Weighted Anderson clusters for the spin-(3/2, 3/2, ½, ½) Heisenberg ladder with alternating rungs

Each cell n ∈ ℤ has spins aₙ, bₙ, cₙ and dₙ of lengths 3/2, 3/2, ½ and ½ (ħ = 1), and

H = Σₙ [aₙ·cₙ + bₙ·dₙ + cₙ·aₙ₊₁ + dₙ·bₙ₊₁ + 1.5 aₙ·bₙ + 0.5 cₙ·dₙ].

Bound the ground-state energy per cell, e, by sharing each coupling among its copies in a finite cluster, equally and then optimally.

Gaps and percentage ranges come from the printed, rounded bounds, and the ranges are rounded outwards (lower ends down, upper ends up).

If the translates of K add up to H, then e is at least K's lowest level. All bounds are verified and rounded outwards. On the consecutive sites b₁, c₁, d₁, a₂, b₂, c₂ (written b₁…c₂), equal shares give

K = a₂·c₂ + b₁·d₁ + c₁·a₂ + d₁·b₂ + (3/2) a₂·b₂ + (1/2) c₁·d₁.

The lowest sectors of K begin at −7.740 for total spin 0 (8 multiplets), −8.321 for 1 (21), −8.813 for 2 (25) and −6.605 for 3 (20). So e ≥ −8.813.

On a₁…c₂, equal shares give

K = (1/2) (a₁·c₁ + a₂·c₂ + c₁·d₁) + b₁·d₁ + c₁·a₂ + d₁·b₂ + (3/4) (a₁·b₁ + a₂·b₂).

The lowest sectors of K begin at −8.8274 for total spin ½ (46 multiplets), −8.200 for 3/2 (74), −7.060 for 5/2 (78) and −5.492 for 7/2 (62). So e ≥ −8.828.

The lowest multiplet has ⟨a₁·c₁⟩ = −0.77 and ⟨a₂·c₂⟩ = −0.96; ⟨a₁·b₁⟩ = −3.44 and ⟨a₂·b₂⟩ = −3.16. To first order, moving part of a positive coupling to a copy with a higher mean raises the level. Optimizing and rounding gives

K = 0.5 a₁·c₁ + 0.5 a₂·c₂ + b₁·d₁ + c₁·a₂ + d₁·b₂ + 0.25 a₁·b₁ + 1.25 a₂·b₂ + 0.5 c₁·d₁.

The lowest sectors of K begin at −8.7704 for total spin ½, −8.435 for 3/2, −7.825 for 5/2 and −6.902 for 7/2. So e ≥ −8.771. This cluster's −8.767 in the table below uses the shares before rounding.

Matrix-product states of bond dimension χ give e ≤ −7.645 (χ = 2), −8.377 (χ = 4), −8.442 (χ = 8), −8.483 (χ = 16) and −8.488 (χ = 32 to 48). For 9 of the 15 clusters tried, picked by their results, the table has the lower bound with equal shares, that level's total spin, and the bound with optimized shares. A gap is the distance to −8.488 as a fraction of |e| ≈ 8.488.

cluster | spins | states | equal shares | total spin | gap | optimized | gap | time
c₁…d₂ | 6 | 256 | −9.123 | 0 | 7.5% | −9.123 | 7.5% | 0.01 s
b₁…c₂ | 6 | 512 | −8.813 | 2 | 3.8% | −8.813 | 3.8% | 0.01 s
d₁…a₃ | 6 | 512 | −8.813 | 2 | 3.8% | −8.813 | 3.8% | 0.01 s
a₁…b₂ | 6 | 1024 | −8.962 | 0 | 5.6% | −8.962 | 5.6% | 0.02 s
a₁…c₂ | 7 | 2048 | −8.828 | ½ | 4.0% | −8.767 | 3.3% | 0.09 s
a₁…d₂ | 8 | 4096 | −8.967 | 0 | 5.6% | −8.705 | 2.6% | 0.1 s
b₁…a₃ | 8 | 4096 | −8.720 | 0 | 2.7% | −8.719 | 2.7% | 0.1 s
c₁…c₃ | 9 | 8192 | −8.777 | ½ | 3.4% | −8.650 | 1.9% | 0.2 s
c₁…d₃ | 10 | 16384 | −8.816 | 0 | 3.9% | −8.624 | 1.6% | 0.7 s

So −8.624 ≤ e ≤ −8.488. The lower bound comes from the row c₁…d₃, whose shares are listed below. The cluster c₁…d₂, which cuts a₁·c₁, b₁·d₁ on the left and c₂·a₃, d₂·b₃ on the right, leaves an optimized gap of 0.635, which is 2.0 times the 0.325 of b₁…c₂, which cuts a₁·c₁, d₀·b₁, a₁·b₁ on the left and b₂·d₂, c₂·a₃, c₂·d₂ on the right. On a₁…c₂ optimizing gains 0.061. With the rest kept equal, reweighting aₙ·cₙ alone recovers 23% of the unrounded gain; aₙ·bₙ alone, 98% (separate gains need not add up).

On c₁…d₃, the rounded shares below, listed from left to right, prove e ≥ −8.624. At the optimum, some state of the lowest level gives all copies of a term one mean. The means are uncertified.

term | copies' means at equal shares | new shares | common mean at the optimum | trial state
aₙ·cₙ | −0.86, −1.09 | 0.77, 0.23 | −0.905 | −0.862
bₙ·dₙ | −0.86, −1.09 | 0.77, 0.23 | −0.905 | −0.862
cₙ·aₙ₊₁ | −1.09, −0.86 | 0.23, 0.77 | −0.905 | −0.862
dₙ·bₙ₊₁ | −1.09, −0.86 | 0.23, 0.77 | −0.905 | −0.862
aₙ·bₙ | −3.16, −3.16 | 0.75, 0.75 | −3.236 | −3.258
cₙ·dₙ | −0.35, −0.30, −0.35 | −0.12, 0.74, −0.12 | −0.299 | −0.306

The classical energy is −6.5, so fluctuations deepen it by 30.5 to 32.7%. Linear spin-wave theory gives −8.3257, above [−8.624, −8.488].

With coupling J on cₙ·dₙ, the cluster a₁…c₂ has these rounded best shares. The upper bounds use χ ≤ 16.

J | equal-share bound | shares of aₙ·cₙ | aₙ·bₙ | e ≥ | e ≤
0.25 | −8.766 | 0.5, 0.5 | 0.25, 1.25 | −8.710 | −8.408
0.75 | −8.89501 | 0.5, 0.5 | 0.25, 1.25 | −8.838 | −8.563
1 | −8.969 | 0.5, 0.5 | 0.25, 1.25 | −8.911 | −8.648
1.5 | −9.132 | 0.5, 0.5 | 0.25, 1.25 | −9.074 | −8.834